An electron in a disc with a magnetic field, a flux line and a Neumann wall: local-energy bounds

In effective atomic units, H = ½(−i∇ + A)² acts in the 2D continuum region r < 3, with ∂ψ/∂r = 0 at r = 3. The vector potential A_φ = 0.125r + (1/3)/r describes a uniform field B = 0.25 and a line of 1/3 flux quanta at the centre. States go as e^(imφ). The wave function is regular at r = 0. Bound E, the second level with m = −1, from both sides. Levels are counted within that sector.

Bounds, including intermediate ones, are rounded outwards (lower ones down, upper ones up). Gaps and shortfalls come from the printed numbers.

Here ½(m/r + A_φ)² = (2/9)/r² − 1/12 + 0.0078125r², so the kinetic energy has angular momentum 2/3. Since −1/12 + 0.0078125r² ≥ −1/12, and the second level without it is at least 1.307, E ≥ 1.223.

Put r = 3x and write the radial function as r^(2/3) f(x). On 0 < x < 1,
  Hf = [−192x f″ − 448f′ − (288x − 243x³)f]/(3456x).
The boundary condition is f′(1) = −(2/3)f(1). Any such f with one simple node and a bounded local energy e = Hf/f is the second eigenfunction of H − e, with eigenvalue 0, so E lies between the extremes of e. The node is put at x = 9/13. For e to stay finite, f needs f′(0) = 0 and f″(9/13) = −(91/27)f′(9/13).

The simplest choice is f = 1649727 − 9009738x² + 10176920x³ − 3083405x⁴ = (9 − 13x)(183303 + 264771x − 618635x² + 237185x³). Then e = (1228593696 − 1047763808x + 222709509x² − 3969927x³ − 150328305x⁴ + 57635955x⁵)/(633495168 + 915048576x − 2138002560x² + 819711360x³), which is least near x = 0.61 and greatest at x = 0, so 1.125 ≤ E ≤ 1.940.

Degree 5 allows:
  f = (9 − 13x)(1944 + 2808x − 3783x² − 2554x³ + 2353x⁴) = 17496 − 70551x² + 26193x³ + 54379x⁴ − 30589x⁵,
  f′ = −141102x + 78579x² + 217516x³ − 152945x⁴,
  f″ = −141102 + 157158x + 652548x² − 611780x³,
  3456x·Hf = 85266432x − 65377728x² − 198166168x³ + 178437536x⁴ − 32805045x⁵ + 15174531x⁶ + 13214097x⁷ − 7433127x⁸,
  e = (9474048 + 6420544x − 12744344x² + 1417896x³ − 1596933x⁴ − 620622x⁵ + 571779x⁶)/(6718464 + 9704448x − 13074048x² − 8826624x³ + 8131968x⁴).
Expand both polynomials in x^j(1 − x)^(6 − j):
j | numerator | denominator | ratio
0 | 9474048 | 6718464 | 1.410
1 | 63264832 | 50015232 | 1.265
2 | 161469096 | 136225152 | 1.185
3 | 204126920 | 170290944 | 1.199
4 | 132506851 | 101029248 | 1.312
5 | 38408832 | 26320896 | 1.459
6 | 2922368 | 2654208 | 1.101
The denominators are positive, so f has no other zero and e is a weighted mean of the ratios. Rows 6 and 5, rounded outwards, prove 1.101 ≤ E ≤ 1.460.

Degree 7 does better:
  f = (9 − 13x)(2835 + 4095x − 4261x² − 6768x³ + 4671x⁴ + 1945x⁵ − 1365x⁶) = 25515 − 91584x² − 5519x³ + 130023x⁴ − 43218x⁵ − 37570x⁶ + 17745x⁷,
  f′ = −183168x − 16557x² + 520092x³ − 216090x⁴ − 225420x⁵ + 124215x⁶,
  f″ = −183168 − 33114x + 1560276x² − 864360x³ − 1127100x⁴ + 745290x⁵,
  3456x·Hf = 109879200x + 13775424x² − 499997871x³ + 264354912x⁴ + 257689824x⁵ − 187638333x⁶ + 42415749x⁷ − 15612534x⁸ − 9129510x⁹ + 4312035x¹⁰,
  e = (4069600 + 6388512x − 9290589x² − 3628817x³ + 4302443x⁴ − 734928x⁵ + 509391x⁶ + 157545x⁷ − 110565x⁸)/(3265920 + 4717440x − 4908672x² − 7796736x³ + 5380992x⁴ + 2240640x⁵ − 1572480x⁶).
Expand both polynomials in x^j(1 − x)^(8 − j):
j | numerator | denominator | ratio
0 | 4069600 | 3265920 | 1.2461
1 | 38945312 | 30844800 | 1.2626
2 | 149377795 | 119559168 | 1.2494
3 | 302684001 | 244708992 | 1.2369
4 | 355269443 | 286492032 | 1.2401
5 | 245870414 | 195625728 | 1.2568
6 | 96579812 | 76349952 | 1.2650
7 | 19570080 | 15814656 | 1.2375
8 | 1662592 | 1327104 | 1.2528
Rows 3 and 6 prove 1.2369 ≤ E ≤ 1.2650. Subdivision sharpens that to 1.2456 ≤ E ≤ 1.2530, with e least near x = 0.42.

The next level in the sector is Δ ≈ 2.28 higher. Polynomials that share a numerical solution's node, near x = 0.6921, are fitted to flatten e about its energy. Checked exactly, they give:
degree | lower | upper | gap/Δ | seconds
6 | 1.230 | 1.268 | 0.017 | 0.01
8 | 1.24787 | 1.24878 | 4.0e-4 | 0.02
10 | 1.248315 | 1.248332 | 7.5e-6 | 0.03
12 | 1.24832353 | 1.24832373 | 8.8e-8 | 0.04

At E ≈ 1.2483 the eigenfunction's series begins 1 − 3.60x² + 4.10x⁴, and f/25515 begins 1 − 3.59x² − 0.216x³ + 5.10x⁴ − 1.69x⁵. The printed f of degree 7 has ⟨r⟩ ≈ 1.573, against 1.574 for the eigenfunction (both uncertified). Its bounds are 0.0032 Δ apart, while its mean energy is only 2.8e-7 Δ below E (from unrounded values). With the node held at 9/13, the fit of degree 12 gives only 1.2473 ≤ E ≤ 1.2507, a gap of 0.0015 Δ. The comparison bound falls short of the best upper bound by 0.011 Δ (potential's minimum).

Local-energy bounds on the lowest level at five values of m:
m | lower | upper
1 | 0.4944 | 0.4945
0 | 0.1258 | 0.1259
−1 | 0.0665 | 0.0666
−2 | 0.2309 | 0.2310
−3 | 0.5279 | 0.5280
So E lies above the lowest levels of m = 1, 0, −1, −2 and −3.